Ground state of a quantum graph with four independent loops and five Dirichlet ends

The wires are AB, AH, BC, BD, CE, CK, DF, EG, EM, FH, FI, GJ, IJ, IL, JK, KM, AO, DO, GO, HO, MO of length 1. On each, the Hamiltonian is −d²/dx². At an end marked O, ψ = 0. At the vertices A to M, ψ is continuous and its outgoing slopes add up to zero. Bound the lowest level λ₁.

Bounds are rounded outwards (lower ones down, upper ones up), and the tabulated energies are rounded up. Gaps come from the printed bounds.

The total length is 21, and cutting IL would isolate a part from O, so rearrangement onto an interval with one free end gives λ₁ ≥ π²/1764 ≥ 0.00559.

The torsion function w solves −w″ = 1. Its vertex values, named after the vertices, obey Σ(own − neighbour's)/ℓ = Σℓ/2, summed over a vertex's wires, of lengths ℓ:

6A − 2B − 2H = 3
−2A + 6B − 2C − 2D = 3
−2B + 6C − 2E − 2K = 3
−2B + 6D − 2F = 3
−2C + 6E − 2G − 2M = 3
−2D + 6F − 2H − 2I = 3
−2E + 6G − 2J = 3
−2A − 2F + 6H = 3
−2F + 6I − 2J − 2L = 3
−2G − 2I + 6J − 2K = 3
−2C − 2J + 6K − 2M = 3
−2I + 2L = 1
−2E − 2K + 6M = 3

So (A, B, C, D, E, F, G, H, I, J, K, L, M) = (138, 207, 253, 164, 230, 219, 187, 141, 286, 265, 256, 308, 184)/44.

wire | ℓ | w, with x from the first end | maximum | ∫w | ∫w²
AB | 1 | 69/22 + 91x/44 − x²/2 | 207/44 at B | 4.004 | 16.24
AH | 1 | 69/22 + 25x/44 − x²/2 | 3.298 at x = 25/44 | 3.254 | 10.59
BC | 1 | 207/44 + 17x/11 − x²/2 | 23/4 at C | 5.311 | 28.30
BD | 1 | 207/44 − 21x/44 − x²/2 | 207/44 at B | 4.299 | 18.56
CE | 1 | 23/4 − x/44 − x²/2 | 23/4 at C | 5.572 | 31.07
CK | 1 | 23/4 + 25x/44 − x²/2 | 5.911 at x = 25/44 | 5.867 | 34.43
DF | 1 | 41/11 + 7x/4 − x²/2 | 219/44 at F | 4.436 | 19.81
EG | 1 | 115/22 − 21x/44 − x²/2 | 115/22 at E | 4.822 | 23.33
EM | 1 | 115/22 − 6x/11 − x²/2 | 115/22 at E | 158/33 | 23.02
FH | 1 | 219/44 − 14x/11 − x²/2 | 219/44 at F | 4.174 | 17.69
FI | 1 | 219/44 + 89x/44 − x²/2 | 13/2 at I | 5.822 | 34.09
GJ | 1 | 17/4 + 25x/11 − x²/2 | 265/44 at J | 5.220 | 27.51
IJ | 1 | 13/2 + x/44 − x²/2 | 6.500 at x = 1/44 | 6.345 | 40.28
IL | 1 | 13/2 + x − x²/2 | 7 at L | 41/6 | 46.72
JK | 1 | 265/44 + 13x/44 − x²/2 | 6.066 at x = 13/44 | 6.004 | 36.05
KM | 1 | 64/11 − 25x/22 − x²/2 | 64/11 at K | 61/12 | 26.06
AO | 1 | 69/22 − 29x/11 − x²/2 | 69/22 at A | 1.652 | 3.55
DO | 1 | 41/11 − 71x/22 − x²/2 | 41/11 at D | 1.947 | 4.95
GO | 1 | 17/4 − 15x/4 − x²/2 | 17/4 at G | 53/24 | 6.38
HO | 1 | 141/44 − 119x/44 − x²/2 | 141/44 at H | 1.686 | 3.70
MO | 1 | 46/11 − 81x/22 − x²/2 | 46/11 at M | 2.174 | 6.19

For a positive function, the least value of −w″/w is a lower bound (Barta), so λ₁ ≥ 1/max w ≥ 0.1428. As a trial state, w gives λ₁ ≤ ∫w/∫w² ≈ 91.50/458.5, at most 0.1996.

A bound on λ₂ comes from the trace of the Green function. Between vertices it is the inverse R of the conductance matrix, and 484R has the lower triangle

A: 240
B: 129 309
C: 77 176 363
D: 70 138 88 256
E: 48 105 209 58 344
F: 81 105 88 146 69 333
G: 33 66 121 44 165 66 275
H: 107 78 55 72 39 138 33 243
I: 66 99 121 110 110 231 121 99 484
J: 51 93 154 74 151 129 176 60 253 377
K: 54 114 220 68 178 90 132 48 154 218 368
L: 66 99 121 110 110 231 121 99 484 253 154 968
M: 34 73 143 42 174 53 99 29 88 123 182 88 280

Setting ψ = 0 at all vertices lowers no level, and reduces Σ1/λₙ by T = Σℓ(Rᵤᵤ + Rᵤᵥ + Rᵥᵥ)/3 = (678 + 590 + 848 + 703 + 916 + 951 + 735 + 784 + 798 + 714 + 1048 + 828 + 1114 + 1936 + 963 + 830 + 240 + 256 + 275 + 243 + 280)/1452 = 65/6. It leaves the lowest levels π² and π². So 1/λ₁ ≤ T + 1/π², or λ₁ ≥ 0.09145, and 1/λ₂ ≤ T + 2/π² − 1/0.1996, or λ₂ ≥ 0.165. That fails to clear 0.1996.

Grounding one more vertex (ψ = 0 there) gives a lowest level of at most λ₂. The new torsion function peaks at 6.138 for A, 5.493 for B, 61/12 for C, 5.398 for D, 5.328 for E, 4.580 for F, 5.130 for G, 205/36 for H, 4.133 for I, 3.382 for J, 105/23 for K, 4.929 for L and 199/35 for M. With J grounded it has A = 3501/1508, B = 2427/754, C = 4961/1508, D = 1919/754, E = 4245/1508, F = 2199/754, G = 2169/1508, H = 3387/1508, I = 3707/1508, K = 1761/754, L = 4461/1508, M = 3343/1508 and peaks on BC, so Barta gives λ₂ ≥ 0.295.

The energy of w is 91.50/458.5 ≈ 0.19956, and its variance is 21/458.5 − 0.19956² ≈ 0.00598. Temple's bound is 0.19956 − 0.00598/(0.295 − 0.19956), so λ₁ ≥ 0.1369, no better than Barta's 0.1428. Each further step solves −v″ = w and replaces w by v. The table gives its energy and variance, and Temple's bound both with λ₂ ≥ 0.295 and with λ₂ ≥ 0.576, which an exact count of levels proves.

step | upper | variance | lower, with 0.295 | with 0.576 | smaller gap/upper | time so far
1 | 0.19957 | 0.00598 | 0.1369 | 0.1836 | 8.0% | <1 ms
2 | 0.196525 | 9.77×10⁻⁵ | 0.19553 | 0.19626 | 0.13% | 3 ms
3 | 0.196379 | 5.73×10⁻⁶ | 0.196320 | 0.196363 | 0.0081% | 7 ms
4 | 0.196369557 | 3.79×10⁻⁷ | 0.19636571 | 0.19636855 | 0.00051% | 10 ms